Free energy of the three-state Potts model with couplings of both signs on the square lattice with two types of bond

The infinite square lattice has a site at each integer (x,y). Sites that differ by (1,0) share a bond of type 1, and those that differ by (0,1) share a bond of type 2. Each site has one of the colours a, b, c, and δᵢⱼ is 1 for equal colours and 0 otherwise. The Boltzmann weight has a factor (1/10)^δᵢⱼ for each bond of type 1 and (5/2)^δᵢⱼ for each bond of type 2. Bound κ = lim Z^(1/N), where Z sums these weights on a rectangle of N sites with free boundaries. The free energy per site is −kT ln κ.

Bounds are rounded outwards (lower ones down, upper ones up), and the gaps between them come from the printed numbers.

Let λₙ and μₙ be the growth factors of Z per row on an open strip and on a cylinder, with rows of n sites along x. Building Z column by column instead uses a matrix S that is symmetric, because the weights are mirror symmetric. Rayleigh's principle for S, with half of a strip as trial vector, gives κ^(n−m) ≥ λₙ/λₘ for odd m < n, and tr Sⁿ gives κⁿ ≤ μₙ for even n (Calkin–Wilf).

Each growth factor is the top eigenvalue of a transfer matrix T. Rows equivalent under spatial symmetry or any permutation of the states form one class. Entry (i, j) sums the weights of all rows of class j that can follow one of class i.

Strip of 1, on a alone: λ₁ = 9/2.
Strip of 2, on aa, ab: 40T = [33 480; 24 570], so λ₂ = (603 + 9√4129)/80 ≈ 14.766.
Cylinder of 2, joined both ways round, on aa, ab: 400T = [33 4800; 24 5700], so μ₂ = (5733 + 9√402169)/800 ≈ 14.301.
Strip of 3, on aaa, aab, aba, abc: 800T = [141 3120 15600 12000; 78 3570 13800 15600; 78 2760 21900 15600; 60 3120 15600 20100] maps (16, 17, 21, 20) to (622896, 663738, 820068, 783600), so 622896/16 ≤ 800λ₃ ≤ 783600/20. Numerically, λ₃ ≈ 48.885.
Cylinder of 3, on aaa, aab, abc: 8000T = [141 46800 120000; 78 49500 156000; 60 46800 201000] maps (37, 46, 56) to (8878017, 11015886, 13411020), so 11015886/46 ≤ 8000μ₃ ≤ 8878017/37. Numerically, μ₃ ≈ 29.935.

Each eigenvalue lies between a Rayleigh quotient and the largest ratio (Tv)ᵢ/vᵢ of a positive vector (Collatz–Wielandt), and what follows uses those enclosures unrounded, or the exact values. The table takes the best m, and gives the least gap so far in ln κ over the estimated entropy, Δ ≈ 0.64 per site.
n | m | κ ≥ | κ ≤ | gap/Δ | time
2 | 1 | 3.2814 | 3.7817 | 22% | <0.01 s
3 | 1 | 3.2959 | – | 21% | <0.01 s
4 | 3 | 3.3178 | 3.3885 | 3.3% | <0.01 s
5 | 3 | 3.3189 | – | 3.2% | <0.01 s
6 | 5 | 3.3207 | 3.3395 | 0.88% | <0.01 s
7 | 5 | 3.3208 | – | 0.88% | <0.01 s
8 | 7 | 3.3210 | 3.3274 | 0.30% | 0.07 s
9 | 7 | 3.3210 | – | 0.30% | 0.06 s
10 | 9 | 3.3211 | 3.3236 | 0.12% | 0.7 s
11 | 9 | 3.3211 | – | 0.12% | 0.7 s
12 | 11 | 3.32113 | 3.32211 | 0.046% | 10 s

Parity matters here: μ₃^(1/3) = 3.105 is below κ. Strips and cylinders with rows along y give 3.3211 ≤ κ ≤ 3.3281 up to n = 8.

Altogether 1.20030 ≤ ln κ ≤ 1.20061. With all weights raised to the powers 1 ∓ 0.05, μ₁₂ gives κ ≤ 3.23402 and κ ≤ 3.41804. As ln κ is convex in that power, chords to κ ≥ 3.32113 bound its slope, the mean log weight per site: 0.531 ≤ ⟨ln w⟩ ≤ 0.576. So the entropy has 0.624 ≤ ln κ − ⟨ln w⟩ ≤ 0.670.